An electron in a plane on a dipole of charges ±1 at a separation of 0.3: bounding the mean inverse distance from A from both sides by a moment bootstrap

An electron moves in the xz plane around two fixed point charges on the z axis: A, of charge 1, at z = −0.15, and B, of charge −1, at z = 0.15. Its distances are a from A and b from B. E is the ground-state energy. In atomic units, without the constant Coulomb energy between A and B,
  H = −∇²/2 + V, with V = 1/b − 1/a.
Take it as known from a trial state that E ≤ −0.047111. The trial state's other means are not bounds, however. The task is to bound the mean inverse distance from A in the exact state, without a basis set.

Use the elliptic coordinates λ = 10(a + b)/3 and μ = 10(a − b)/3, and let p = λ² − μ², so that λ ≥ 1, −1 ≤ μ ≤ 1 and V = 40μ/(3p). The lowest state is unique and has no nodes, so it is a function of λ and μ. With Δ = ∇²,
  |∇λ|² = 400(λ² − 1)/(9p), |∇μ|² = 400(1 − μ²)/(9p), ∇λ·∇μ = 0, Δλ = 400λ/(9p), Δμ = −400μ/(9p).
The quantity to bound is the mean of O = 20λ/(3p) − 20μ/(3p). In the trial state, which comes from a large variational calculation, this mean is about 1.2 (computed).

Let ψ be the lowest state, ⟨X⟩ the mean of X with weight |ψ|², and g = ∇ ln ψ. For any function f, ⟨f(H − E)⟩ = 0, which after integrating by parts reads
  ⟨f|g|²/2 + f(V − E) − Δf/4⟩ = 0.
For any vector field Y, integrating by parts gives
  ⟨Y·g + div Y/2⟩ = 0,
where div(h∇v) = ∇h·∇v + hΔv. Here Y and ∇f must stay bounded near the charges, have no jumps, and grow at most like a power, so that no boundary term is left. The bootstrap keeps a few of these identities, forgets that they come from a wave function, and allows any probability distribution of the configuration and of g that satisfies them. The bound is the most extreme mean of any allowed distribution. An identity that this distribution already satisfies can't improve it alone. One that it violates may not either, if other distributions tie with it. To prove a bound, add the identities with multipliers, so that f and Y become sums. Completing the square in g gives
  ⟨f(V − E) − Δf/4 + div Y/2 − |Y|²/(2f)⟩ ≤ 0, provided that f ≥ 0.
As f ≥ 0, this stays true with E raised to −0.047111. Call the function in these brackets U. Then if O + U ≥ C everywhere, ⟨O⟩ ≥ C, and if O − U ≤ C everywhere, ⟨O⟩ ≤ C. “Proved” means that this was verified rigorously for all configurations by Bernstein subdivision. Proved bounds are rounded outwards. Limits are for ε → 0⁺, and a vanishing probability can still add to a mean that is large there. The distributions are rounded, so they meet even the kept identities only to within about 3% of their terms.

Each round scans a list of 26 simple identities for single additions, taking each f with its matching Y. It also looks for groups, by adding all the identities up to some degree and, if they gain, dropping the least useful in turn. It sets aside additions that gain too little, are numerically doubtful, or would bring more than 6 new identities or 14 in all. Of the rest it keeps the one with the largest estimate of ln(old gap/new gap)/(n + 1), even if another has a better bound. Here n is the number of identities added, and the gap is to the trial state's mean of O. Any other additions shown are picked afterwards, and only if their bounds are worse and don't nearly tie. The tests on the distributions also come afterwards, and play no part in the choice.

First the lower bound. Start with (1) and (2):
  (1) f = 1: ⟨|g|²⟩/2 + 40⟨μ/p⟩/3 − E = 0.
  (2) Y = ∇λ: ⟨∇λ·g⟩ + 200⟨λ/p⟩/9 = 0.
With f = 1 and Y = 0.002∇λ, ⟨O⟩ ≥ 0.04 is proved.

Round 1. Some of the candidate identities:
  (3) Y = μ∇μ: ⟨μ∇μ·g⟩ + 200⟨1/p⟩/9 − 400⟨μ²/p⟩/9 = 0.
  (4) f = λ: ⟨λ|g|²⟩/2 + 40⟨λμ/p⟩/3 − 100⟨λ/p⟩/9 − E⟨λ⟩ = 0.
  (5) Y = λ∇μ: ⟨λ∇μ·g⟩ − 200⟨λμ/p⟩/9 = 0.
  (6) Y = λ∇λ: ⟨λ∇λ·g⟩ + 400⟨λ²/p⟩/9 − 200⟨1/p⟩/9 = 0.
  (7) Y = ∇μ: ⟨∇μ·g⟩ − 200⟨μ/p⟩/9 = 0.
Adding identities to those kept so far would give (computed):
  (3): no gain (meaning under about 1% of what is left to gain)
  (4), (5) and (6): ⟨O⟩ ≥ 0.98
  (7): ⟨O⟩ ≥ 0.10
Keep (4), (5) and (6). Leaving one of them out would give, for example (computed):
  (4) and (5) alone: ⟨O⟩ ≥ 0.51
  (4) and (6) alone: ⟨O⟩ ≥ 0.61
With f = 0.6 + 0.61λ and Y = (0.15 + 0.028λ)∇λ + 0.26λ∇μ, ⟨O⟩ ≥ 0.97 is proved.

Round 2. Some of the candidate identities:
  (8) Y = λμ∇μ: ⟨λμ∇μ·g⟩ + 200⟨λ/p⟩/9 − 400⟨λμ²/p⟩/9 = 0.
  (9) f = μ: ⟨μ|g|²⟩/2 + 100⟨μ/p⟩/9 + 40⟨μ²/p⟩/3 − E⟨μ⟩ = 0.
  (10) Y = μ∇λ: ⟨μ∇λ·g⟩ + 200⟨λμ/p⟩/9 = 0.
  (11) f = λμ: ⟨λμ|g|²⟩/2 + 40⟨λμ²/p⟩/3 − E⟨λμ⟩ = 0.
  (12) Y = λμ∇λ: ⟨λμ∇λ·g⟩ + 400⟨λ²μ/p⟩/9 − 200⟨μ/p⟩/9 = 0.
Adding identities to those kept so far would give (computed):
  (7): ⟨O⟩ ≥ 0.988
  (8): ⟨O⟩ ≥ 1.069
  (9) and (10): ⟨O⟩ ≥ 1.013
  (11) and (12): ⟨O⟩ ≥ 1.010
Keep (8). With f = 0.47 + 0.695λ and Y = (0.17 + 0.032λ)∇λ + (0.36λ + 0.06λμ)∇μ, ⟨O⟩ ≥ 1.065 is proved.
The allowed distribution with the smallest ⟨O⟩ is about this one (computed), which no wave function has:
  probability 0.69 at λ = 9.4, μ = 0.02 (1.4 from B), with g = −0.067∇λ − 0.485∇μ
  probability 0.31 at λ = 4.6, μ = −1 (on the axis, 0.54 from A), with g = −0.087∇λ − 0.376∇μ
  probability 9.8ε at λ = 1/ε + 1, μ = 0 (far away, in the midplane), with g = −0.046∇λ − 0.518∇μ

Round 3. Some of the candidate identities, tested on this distribution with E = −0.047111:
  (13) Y = λ²∇μ: ⟨λ²∇μ·g⟩ − 200⟨λ²μ/p⟩/9 = 0.
    Here the left side is −14.9 + 6.9 ≈ −8.0.
  (14) Y = μ²∇μ: ⟨μ²∇μ·g⟩ + 400⟨μ/p⟩/9 − 200⟨μ³/p⟩/3 = 0.
    Here the left side is −0.00007 − 0.68 + 1.03 ≈ 0.35.
  (7) as above.
    Here the left side is −0.168 + 0.338 ≈ 0.170.
  (10) as above.
    Here the left side is 1.16 − 1.54 ≈ −0.38.
Adding identities to those kept so far would give (computed):
  (13): ⟨O⟩ ≥ 1.077
  (14): ⟨O⟩ ≥ 1.088
  (7): ⟨O⟩ ≥ 1.105
  (10): ⟨O⟩ ≥ 1.078
Keep (7). With f = 1 + 0.75λ and Y = (0.25 + 0.0345λ)∇λ + (0.24 + 0.4λ + 0.08λμ)∇μ, ⟨O⟩ ≥ 1.101 is proved.
The allowed distribution with the smallest ⟨O⟩ is about this one (computed), which no wave function has:
  probability 0.58 at λ = 10.3, μ = 0.13 (1.5 from B), with g = −0.069∇λ − 0.512∇μ
  probability 0.4 at λ = 6.1, μ = −1 (on the axis, 0.77 from A), with g = −0.083∇λ − 0.393∇μ
  probability 0.02 at λ = 1, μ = −0.37 (between A and B, 0.095 from A), with g = −0.163∇λ − 0.349∇μ
  probability 8.2ε at λ = 1/ε + 1, μ = 0 (far away, in the midplane), with g = −0.046∇λ − 0.533∇μ

Round 4. Some of the candidate identities, tested on this distribution with E = −0.047111:
  (15) Y = μ²∇λ: ⟨μ²∇λ·g⟩ + 200⟨λμ²/p⟩/9 = 0.
    Here the left side is −1.51 + 1.59 ≈ 0.08.
  (16) f = μ²: ⟨μ²|g|²⟩/2 − 200⟨1/p⟩/9 + 400⟨μ²/p⟩/9 + 40⟨μ³/p⟩/3 − E⟨μ²⟩ = 0.
    Here the left side is 0.070 − 0.882 + 0.636 − 0.163 + 0.019 ≈ −0.320.
  (10) as above.
    Here the left side is 1.25 − 1.53 ≈ −0.28.
Adding identities to those kept so far would give (computed):
  (15): no gain
  (15) and (16): ⟨O⟩ ≥ 1.143
  (10): ⟨O⟩ ≥ 1.107
Keep (15) and (16). With f = 1.469 + 0.832λ − 0.16μ² and Y = (0.33 + 0.0383λ − 0.005μ²)∇λ + (0.55 + 0.44λ + 0.08λμ)∇μ, ⟨O⟩ ≥ 1.141 is proved.

Now the upper bound. Start with (1) and (2).
With f = 1 and Y = 1.2∇λ, ⟨O⟩ ≤ 32 is proved.
The allowed distribution with the largest ⟨O⟩ is about this one (computed), which no wave function has:
  probability 1 at λ = 1/ε + 1, μ = 0 (far away, in the midplane), with g = −1.2∇λ
  probability 4.8ε at λ = 1, μ = ε − 1 (at A), with g = −1.2∇λ

Round 1. Some of the candidate identities, tested on this distribution with E = −0.047111:
  (7) as above.
    Here the left side is 0 + 53.3 ≈ 53.3.
  (10) as above.
    Here the left side is 0 − 53.3 ≈ −53.3.
  (4) as above.
    Here the left side tends to +∞.
  (6) as above.
    Here the left side tends to −∞.
  (9) as above.
    Here the left side is 0 − 26.7 + 32.0 + 0 ≈ 5.3.
Adding identities to those kept so far would give (computed):
  (7): ⟨O⟩ ≤ 6
  (10): no gain
  (4) and (6): ⟨O⟩ ≤ 25
  (9) and (10): ⟨O⟩ ≤ 19
Keep (7). With f = 1.7 and Y = 0.7∇λ + ∇μ, ⟨O⟩ ≤ 6.4 is proved.
The allowed distribution with the largest ⟨O⟩ is about this one (computed), which no wave function has:
  probability 0.69 at λ = 1/ε + 1, μ = 0 (far away, in the midplane), with g = −0.412∇λ − 0.588∇μ
  probability 0.25 at λ = 1, μ = −0.67 (between A and B, 0.050 from A), with g = −0.412∇λ − 0.588∇μ
  probability 0.06 at λ = 1, μ = −0.59 (between A and B, 0.062 from A), with g = −0.412∇λ − 0.588∇μ

Round 2. Some of the candidate identities, tested on this distribution with E = −0.047111:
  (4) as above.
    Here the left side tends to +∞.
  (5) as above.
    Here the left side is −8.10 + 7.96 ≈ −0.14.
  (10) as above.
    Here the left side is 0 − 7.96 ≈ −7.96.
  (9) as above.
    Here the left side is −1.56 − 3.98 + 3.14 − 0.010 ≈ −2.41.
Adding identities to those kept so far would give (computed):
  (5): no gain
  (10): no gain
  (4) and (9): ⟨O⟩ ≤ 3.5
Keep (4) and (9). Leaving one of them out would give, for example (computed):
  (4) alone: ⟨O⟩ ≤ 4.6
  (9) alone: no gain
With f = 3.65 + 0.4λ − 0.9μ and Y = 1.321∇λ + 2∇μ, ⟨O⟩ ≤ 3.7 is proved.
The allowed distribution with the largest ⟨O⟩ is about this one (computed), which no wave function has:
  probability 0.47 at λ = 4.7, μ = −1 (on the axis, 0.56 from A), with g = −0.205∇λ − 0.311∇μ
  probability 0.39 at λ = 6.1, μ = 1 (on the axis, 0.77 from B), with g = −0.255∇λ − 0.385∇μ
  probability 0.14 at λ = 1, μ = −0.32 (between A and B, 0.10 from A), with g = −0.305∇λ − 0.461∇μ
  probability 0.14ε at λ = 1, μ = ε − 1 (at A), with g = −0.267∇λ − 0.404∇μ

Round 3. Some of the candidate identities, tested on this distribution with E = −0.047111:
  (10) as above.
    Here the left side is −0.14 − 3.53 ≈ −3.67.
  (3) as above.
    Here the left side is 0.92 + 5.76 − 5.29 ≈ 1.39.
  (6) as above.
    Here the left side is −47.1 + 49.7 − 5.8 ≈ −3.2.
  (17) f = λ²: ⟨λ²|g|²⟩/2 + 200⟨1/p⟩/9 − 400⟨λ²/p⟩/9 + 40⟨λ²μ/p⟩/3 − E⟨λ²⟩ = 0.
    Here the left side is 31.3 + 5.8 − 49.7 − 2.8 + 1.2 ≈ −14.2.
  (18) f = λ³: ⟨λ³|g|²⟩/2 + 200⟨λ/p⟩/3 − 100⟨λ³/p⟩ + 40⟨λ³μ/p⟩/3 − E⟨λ³⟩ = 0.
    Here the left side is 174 + 26 − 498 + 0.1 + 6 ≈ −292.
  (19) Y = λ³∇λ: ⟨λ³∇λ·g⟩ + 800⟨λ⁴/p⟩/9 − 200⟨λ²/p⟩/3 = 0.
    Here the left side is −1450 + 2310 − 70 ≈ 790.
  (20) f = μ³: ⟨μ³|g|²⟩/2 − 200⟨μ/p⟩/3 + 100⟨μ³/p⟩ + 40⟨μ⁴/p⟩/3 − E⟨μ³⟩ = 0.
    Here the left side is 0.10 + 8.76 − 8.66 + 1.40 − 0.004 ≈ 1.60.
  (5) as above.
    Here the left side is −2.87 + 3.53 ≈ 0.66.
Adding identities to those kept so far would give (computed):
  (10): ⟨O⟩ ≤ 3.38
  (3): ⟨O⟩ ≤ 3.43
  (5): ⟨O⟩ ≤ 3.49
  (3), (6), (17), (18), (19) and (20): ⟨O⟩ ≤ 2.27
Keep (3), (6), (17), (18), (19) and (20). Leaving one of them out would give, for example (computed):
  (3), (6), (17), (18) and (19) alone: ⟨O⟩ ≤ 2.59
  (3), (6), (17), (18) and (20) alone: ⟨O⟩ ≤ 2.68
With f = 6.77 + 0.57λ + 0.3μ − 0.09λ² + 0.0024λ³ − 0.3μ³ and Y = (1.88 − 0.13λ + 0.00011λ³)∇λ + (4.3 + 1.2μ)∇μ, ⟨O⟩ ≤ 2.31 is proved.
One more round was tried, but did not end in a better proved bound.

Together, 1.141 ≤ ⟨O⟩ ≤ 2.31.